Handy–Bessis bounds for the well x¹² + x²

A particle on the whole line has H = p² + V, with V = x¹² + x² and ħ = 2m = 1. Bound the lowest level, E₀.

Bounds, including derived ones, are rounded outwards (lower ones down, upper ones up). Widths come from the printed numbers.

The lowest state has no node, so μₜ = ∫xᵗψ dx are the moments of a positive measure. For a test function h, (H − E)h = R with
  R = −h″ + (x¹² + x² − E)h.
At E = E₀, ∫Rψ dx = 0. Taking h = xᵗ for even t gives
  μₜ₊₁₂ + μₜ₊₂ − Eμₜ − t(t − 1)μₜ₋₂ = 0
With μ₀ = 1, in terms of E, μ₂, μ₄, μ₆, μ₈ and μ₁₀,
  μ₁₂ = E − μ₂
  μ₁₄ = 2 + Eμ₂ − μ₄
  μ₁₆ = 12μ₂ + Eμ₄ − μ₆
  μ₁₈ = 30μ₄ + Eμ₆ − μ₈
  μ₂₀ = 56μ₆ + Eμ₈ − μ₁₀

Their Hankel matrix must be positive. For instance,
  μ₈μ₁₂ − μ₁₀² = Eμ₈ − μ₁₀² − μ₂μ₈ ≥ 0
  μ₁₀μ₁₄ − μ₁₂² = −E² + 2μ₁₀ + 2Eμ₂ + Eμ₁₀μ₂ − μ₁₀μ₄ − μ₂² ≥ 0
Where that fails, some h has R > 0, which the integral above forbids at E₀. At E = 1.4,
  h = x⁴ − 5.6x² + 7.94
  h″ = 12x² − 11.2
  R = x¹⁶ − 5.6x¹⁴ + 7.94x¹² + x⁶ − 7x⁴ + 3.78x² + 0.084
R is positive, with minimum 0.084 at x = 0. As h > 0 too, the local energy E + R/h exceeds E, and E₀ > 1.4 (Barta).
At E = 1.9,
  h = x⁶ − 10x⁴ + 40x² − 43
  h″ = 30x⁴ − 120x² + 80
  R = x¹⁸ − 10x¹⁶ + 40x¹⁴ − 43x¹² + x⁸ − 11.9x⁶ + 29x⁴ + x² + 1.7
R is positive, with minimum 1.0 at x ≈ ±1.15. Here h changes sign at x ≈ ±1.28. Kept only where h < 0, so that hR < 0, the test function is a trial state of energy below E, so E₀ < 1.9.
The table has the best bounds found as more moments are used, each with an exactly checked h. Diagonalization guides the search for E. The interval's width is relative to the first excitation energy, E₁ − E₀ ≈ 4.31.

moments up to | largest parity block | E₀ | width | seconds
x¹² | 4 | ≥ −0.1 | — | 0.01
x¹⁴ | 4 | ≥ −0.1 | — | 0.02
x¹⁶ | 5 | ≥ 1.43 | — | 0.02
x²⁰ | 6 | [1.54, 1.75] | 0.049 | 0.02
x²⁴ | 7 | [1.555, 1.611] | 0.013 | 0.03
x²⁸ | 8 | [1.5954, 1.609] | 0.0032 | 0.03
x³² | 9 | [1.5957, 1.59846] | 6.4×10⁻⁴ | 0.04
x⁴⁰ | 11 | [1.59790, 1.598009] | 2.5×10⁻⁵ | 0.06

Any positive factor may multiply both the measure and the test function, which changes the recursion. With moments up to x²⁰, and factors scaled to the diagonalized state's size:

factor | E₀ | width
exp(−0.5x²) | [1.54, 1.80] | 0.060
exp(−x²) | [1.46, 1.74] | 0.065
exp(−3x²) | [1.45, 1.90] | 0.10
exp(−0.4x⁴) | [1.570, 1.75] | 0.042
exp(−x⁴) | [1.52, 1.82] | 0.070
exp(−2x⁴) | [−238.9, 2.4] | 56

With the factor exp(−0.4x⁴),
  R = −h″ + 3.2x³h′ + (x¹² − 2.56x⁶ + 5.8x² − E)h
  μₜ₊₁₂ − 2.56μₜ₊₆ + 0.2(16t + 29)μₜ₊₂ − Eμₜ − t(t − 1)μₜ₋₂ = 0
At E = 1.56,
  h = x⁸ − 6x⁶ + 12.5x⁴ − 17.6x² + 22.5
  h′ = 8x⁷ − 36x⁵ + 50x³ − 35.2x
  h″ = 56x⁶ − 180x⁴ + 150x² − 35.2
  R = x²⁰ − 6x¹⁸ + 12.5x¹⁶ − 20.16x¹⁴ + 37.86x¹² − 0.6x¹⁰ − 106.504x⁸ + 128.26x⁶ − 54.22x⁴ + 7.956x² + 0.1
R is positive, with minimum 0.071 at x ≈ ±1.04. Also h > 0, so E₀ > 1.56.
At E = 1.63,
  h = x¹⁰ − 10x⁸ + 50x⁶ − 99x⁴ + 141x² − 174.7
  h′ = 10x⁹ − 80x⁷ + 300x⁵ − 396x³ + 282x
  h″ = 90x⁸ − 560x⁶ + 1500x⁴ − 1188x² + 282
  R = x²² − 10x²⁰ + 50x¹⁸ − 101.56x¹⁶ + 166.6x¹⁴ − 264.9x¹² − 62.19x¹⁰ + 815.34x⁸ − 915.668x⁶ + 381.57x⁴ − 55.09x² + 2.761
R is positive, with minimum 0.22 at x ≈ ±0.332. Here h changes sign at x ≈ ±1.47, so E₀ < 1.63.

moments up to | E₀ with this factor | width | seconds
x¹² | ≥ −0.1 | — | 0.01
x¹⁴ | [−0.1, 2.9] | 0.70 | 0.02
x¹⁶ | [1.0, 2.9] | 0.44 | 0.02
x²⁰ | [1.570, 1.75] | 0.042 | 0.03
x²⁴ | [1.591, 1.622] | 0.0072 | 0.03
x²⁸ | [1.5948, 1.5987] | 9.0×10⁻⁴ | 0.04
x³² | [1.59784, 1.5987] | 2.0×10⁻⁴ | 0.05
x⁴⁰ | [1.597979, 1.598000] | 4.9×10⁻⁶ | 0.07

Perturbation theory about the oscillator 36x², whose lowest state is exp(−3x²), multiplies that state by 1 + h₁ + h₂ + …, with
  h₁ = (1610875x² − 3850x⁴ − 6160x⁶ − 7920x⁸ − 8448x¹⁰ − 7680x¹²)/1105920
Its partial sums, of the terms as rounded, compare with the best bounds on E₀ as follows.

order | energy term | sum | (sum − nearer bound)/(E₁ − E₀)
0 and 1 | ≈ 3.087 | 3.087 | 0.35
2 | ≈ −0.699 | 2.388 | 0.18
3 | ≈ −0.327 | 2.061 | 0.11
4 | ≈ −0.190 | 1.871 | 0.063
5 | ≈ 0.150 | 2.021 | 0.098
6 | ≈ −29.910 | −27.889 | −6.8

Let E* be the lowest level for odd states. With test functions x exp(−0.4x⁴) h,
  R = −h″ + (3.2x³ − 2x⁻¹)h′ + (x¹² − 2.56x⁶ + 9x² − E)h
  μₜ₊₁₂ − 2.56μₜ₊₆ + 0.2(16t + 45)μₜ₊₂ − Eμₜ − t(t + 1)μₜ₋₂ = 0
  μ₁₂ = E − 9μ₂ + 2.56μ₆
  μ₁₄ = 6 + Eμ₂ − 15.4μ₄ + 2.56μ₈
  μ₁₆ = 20μ₂ + Eμ₄ − 21.8μ₆ + 2.56μ₁₀
At E = 5.85,
  h = x⁸ − 5.6x⁶ + 12x⁴ − 17.3x² + 17.73
  h′ = 8x⁷ − 33.6x⁵ + 48x³ − 34.6x
  h″ = 56x⁶ − 168x⁴ + 144x² − 34.6
  R = x²⁰ − 5.6x¹⁸ + 12x¹⁶ − 19.86x¹⁴ + 32.066x¹² + 3.88x¹⁰ − 119.482x⁸ + 176.9712x⁶ − 101.42x⁴ + 20.775x² + 0.0795
R is positive, with minimum 0.080 at x = 0. Also h > 0, so E* > 5.85.
At E = 6,
  h = x¹⁰ − 10x⁸ + 39x⁶ − 74x⁴ + 103x² − 103.8
  h′ = 10x⁹ − 80x⁷ + 234x⁵ − 296x³ + 206x
  h″ = 90x⁸ − 560x⁶ + 1170x⁴ − 888x² + 206
  R = x²² − 10x²⁰ + 39x¹⁸ − 76.56x¹⁶ + 128.6x¹⁴ − 162.64x¹² − 162.56x¹⁰ + 786.12x⁸ − 861.472x⁶ + 392.2x⁴ − 72.2x² + 4.8
R is positive, with minimum 0.25 at x ≈ ±0.404. Here h changes sign at x ≈ ±1.51, so E* < 6.
Moments up to x⁴⁰ put E* in [5.912632, 5.91270], and E* − E₀ in [4.314632, 4.314721].